Delsarte–Yudin bounds for 152 particles on the sphere S⁴ with the Riesz repulsion 1/r⁴

N = 152 classical particles lie on the unit sphere in ℝ⁵, and r is the chord between two. The energy E sums 1/r⁴ over all 11476 pairs, and E₀ is its minimum.

Bounds are rounded outwards (lower ones down, upper ones up). Gaps come from the printed bounds.

With t = x·y = 1 − r²/2, a pair has f(t) = 1/(2 − 2t)². The zonal polynomials of S⁴ are P₁ = t, P₂ = (5t² − 1)/4, P₃ = (7t³ − 3t)/4, P₄ = (21t⁴ − 14t² + 1)/8, P₅ = (33t⁵ − 30t³ + 5t)/8, P₆ = (429t⁶ − 495t⁴ + 135t² − 5)/64, … By the addition theorem, each structure factor S_k = 1 + (1/76) Σ_pairs P_k(t) is a sum of squares. For h = Σ c_k P_k,
E = 11552 c₀ − 76 h(1) + Σ_pairs (f − h) + 76 Σ_(k≥1) c_k S_k,
so E₀ ≥ 11552 c₀ − 76 h(1) if h ≤ f and c₁, c₂, … ≥ 0.

Where should h touch f? The uniform moments are ⟨t^j⟩ = 0, 1/5, 0, 3/35, 0, 1/21, 0, 1/33, 0, … If S₁ to S_m vanished, a particle's 151 partners would have Σ t^j = 152⟨t^j⟩ − 1 = −1, 147/5, −1, 421/35, −1, 131/21, −1, 119/33, −1, … up to j = m. Rule m, the Gauss or Radau quadrature for these sums, puts w partners at each root t of a polynomial. As f's derivatives are nonnegative, its Hermite interpolant there is an h ≤ f. Each has c_k ≥ 0, and proves E₀ ≥ 76 Σ w f. The last column is the rule's own 1 + Σ w P_(m+1)(t), which no real configuration can make negative. All entries are calculated from the unrounded t and w.
m | polynomial | t (w) | f(t) | lower bound | S_(m+1)
1 | 151t + 1 | −0.007 (151) | 0.2467 | 2831 | −37
2 | (t + 1)(375t − 71) | −1 (24.88), 0.189 (126.12) | 0.06250, 0.3804 | 3764 | −40
3 | 365t² + 10t − 71 | −0.455 (74.29), 0.428 (76.71) | 0.1181, 0.7629 | 5114 | −16
4 | (t + 1)(497t² − 122t − 71) | −1 (7.32), −0.275 (86.07), 0.520 (57.61) | 0.06250, 0.1539, 1.086 | 5794 | −18
5 | 462t³ + 35t² − 188t − 5 | −0.664 (33.76), −0.027 (78.99), 0.615 (38.25) | 0.09029, 0.2373, 1.685 | 6553 | −8.6
6 | (t + 1)(1281t³ − 287t² − 427t + 41) | −1 (2.82), −0.526 (46.8), 0.093 (71.2), 0.657 (30.18) | 0.06250, 0.1074, 0.3037, 2.127 | 6916 | −8.3
7 | 1071t⁴ + 210t³ − 644t² − 70t + 41 | −0.779 (15.94), −0.327 (53.45), 0.217 (58.11), 0.693 (23.49) | 0.07897, 0.1420, 0.4078, 2.650 | 7204 | −3.5
8 | (t + 1)(1353t⁴ − 72t³ − 738t² + 24t + 41) | −1 (1.16), −0.686 (23.51), −0.234 (53.51), 0.268 (51.59), 0.705 (21.23) | 0.06250, 0.08796, 0.1642, 0.4667, 2.870 | 7290 | −1.2
9 | 1551t⁵ + 1155t⁴ − 990t³ − 630t² + 95t + 35 | −0.905 (3.78), −0.627 (25.27), −0.200 (51.63), 0.281 (49.53), 0.707 (20.79) | 0.06888, 0.09444, 0.1735, 0.4832, 2.913 | 7304.3 | 5.3
At m = 10, the rule has a root outside (−1, 1). Rule 9 has S₁₁ = 4.9, S₁₂ = −3.9, S₁₃ = −0.91, S₁₄ = 2.4, S₁₅ = 0.79.

For an explicit h of degree 5, round the nodes to −0.7, −0.7, 0, 0, 0.6, 0.6 (doubled where h is tangent). Calculated unrounded and shown to 5 decimals, f's divided differences are
order 0: 0.08651, 0.08651, 0.25, 0.25, 1.5625, 1.5625
order 1: 0.10177, 0.23356, 0.5, 2.1875, 7.8125
order 2: 0.18828, 0.38062, 2.8125, 9.375
order 3: 0.27478, 1.87067, 10.9375
order 4: 1.22761, 6.97448
order 5: 4.42067
h = 0.08651 + 0.10177(t + 0.7) + 0.18828(t + 0.7)² + 0.27478(t + 0.7)²t + 1.22761(t + 0.7)²t² + 4.42067(t + 0.7)²t²(t − 0.6)
= 0.25 + 0.5t − 0.12518t² + 0.4462t³ + 4.76415t⁴ + 4.42067t⁵
= 0.63332 + 1.74377 P₁ + 2.44074 P₂ + 2.55142 P₃ + 1.81491 P₄ + 1.07168 P₅.
Here f − h = (t + 0.7)²t²(t − 0.6)² f⁽⁶⁾(ξ)/720 ≥ 0, h(1) = 10.25584 and E₀ ≥ 6536.

Rule 9 violates S₁₂ ≥ 0. Linear programs go further, with h ≤ f proved in interval arithmetic.
degree | k > 9 held at S_k ≈ 0 | nearest shells t (w) with w ≥ 0.01, uncertified | lower bound | next S_k ≤ −0.002 (k ≤ 28) | seconds
12 | 12 | −0.173 (47.21), 0.286 (48.42), 0.708 (20.67) | 7307.3 | S₁₃ = −3.5 | 0.09
13 | 12, 13 | −0.041 (26.3), 0.301 (44.24), 0.709 (20.4) | 7312.7 | S₁₄ = −1.1 | 0.09
14 | 12, 13, 14 | 0.012 (23.36), 0.308 (41.92), 0.709 (20.31) | 7314.3 | S₁₅ = −0.54 | 0.09
15 | 12, 13, 14, 15 | 0.042 (21.96), 0.312 (40.57), 0.709 (20.27) | 7314.8 | S₁₉ = −0.59 | 0.09
28 | 12, 13, 14, 15, 19, 23 | 0.064 (19.74), 0.313 (39.84), 0.709 (20.26) | 7315.0 | – | 0.1

The best of 855 numerical descents has, numerically, 102 kinds of site, with t from −1 to 0.781. Its verified energy gives 7315.0 ≤ E₀ ≤ 7394.1. Relative to the upper bound, the gap is 62% at degree 1, 49% at 2, 31% at 3, 22% at 4, 11% at 5, 6.5% at 6, 2.6% at 7, 1.4% at 8, 1.2% at 9, 1.2% at 12, 1.1% at 13, 1.1% at 14, 1.1% at 15 and 1.1% at 28.

Of the remaining gap of 79.1, Σ (f − h) supplies 34.2% (all shares are uncertified, and from unrounded values). Here the trial's pairs are assigned to the relaxed optimum's nearest shell in t:
r | partners, relaxed | partners, trial | share of gap
0.762 | 20.3 | 19.99 | 30.1%
1.172 | 39.8 | 39.99 | 3.9%
1.368 | 19.7 | 20.96 | 0.1%
1.538 | 16.7 | 17.16 | under 0.1%
1.622 | 31.8 | 30.7 | under 0.1%
1.805 | 6.29 | 7.16 | under 0.1%
1.856 | 15.2 | 14.07 | 0.1%
1.997 | 1.05 | 0.99 | under 0.1%
The S_k supply 65.8%, with 14.3% from those that the next table leaves out. Forbidding P_k at degree 28 adds the last column to the relative gap. A 0 means zero within the solvers' tolerance.
k | c_k | relaxed S_k | trial S_k | share of gap | loss
1 | 2.40 | 0 | 8.3×10⁻⁶ | under 0.1% | 81%
2 | 4.01 | 0 | 0.00027 | 0.1% | 55%
7 | 1.82 | 0 | 0.069 | 12.1% | 4.4%
8 | 0.805 | 0 | 0.32 | 25.0% | 0.79%
9 | 0.208 | 0 | 0.47 | 9.3% | 0.038%
10 | 0 | 6.7 | 5.2 | 0% | 0
11 | 0 | 0.50 | 0.34 | 0% | 0
12 | 0.0666 | 0 | 0.78 | 5.0% | 0.11%

No slack term can exceed the gap, so a ground state has every r ≥ 0.31 (by interval bounds on the last f − h; the trial's least is 0.662) and S₁ ≤ 79.1/(76c₁) ≤ 0.44, or |Σx| ≤ 8.2.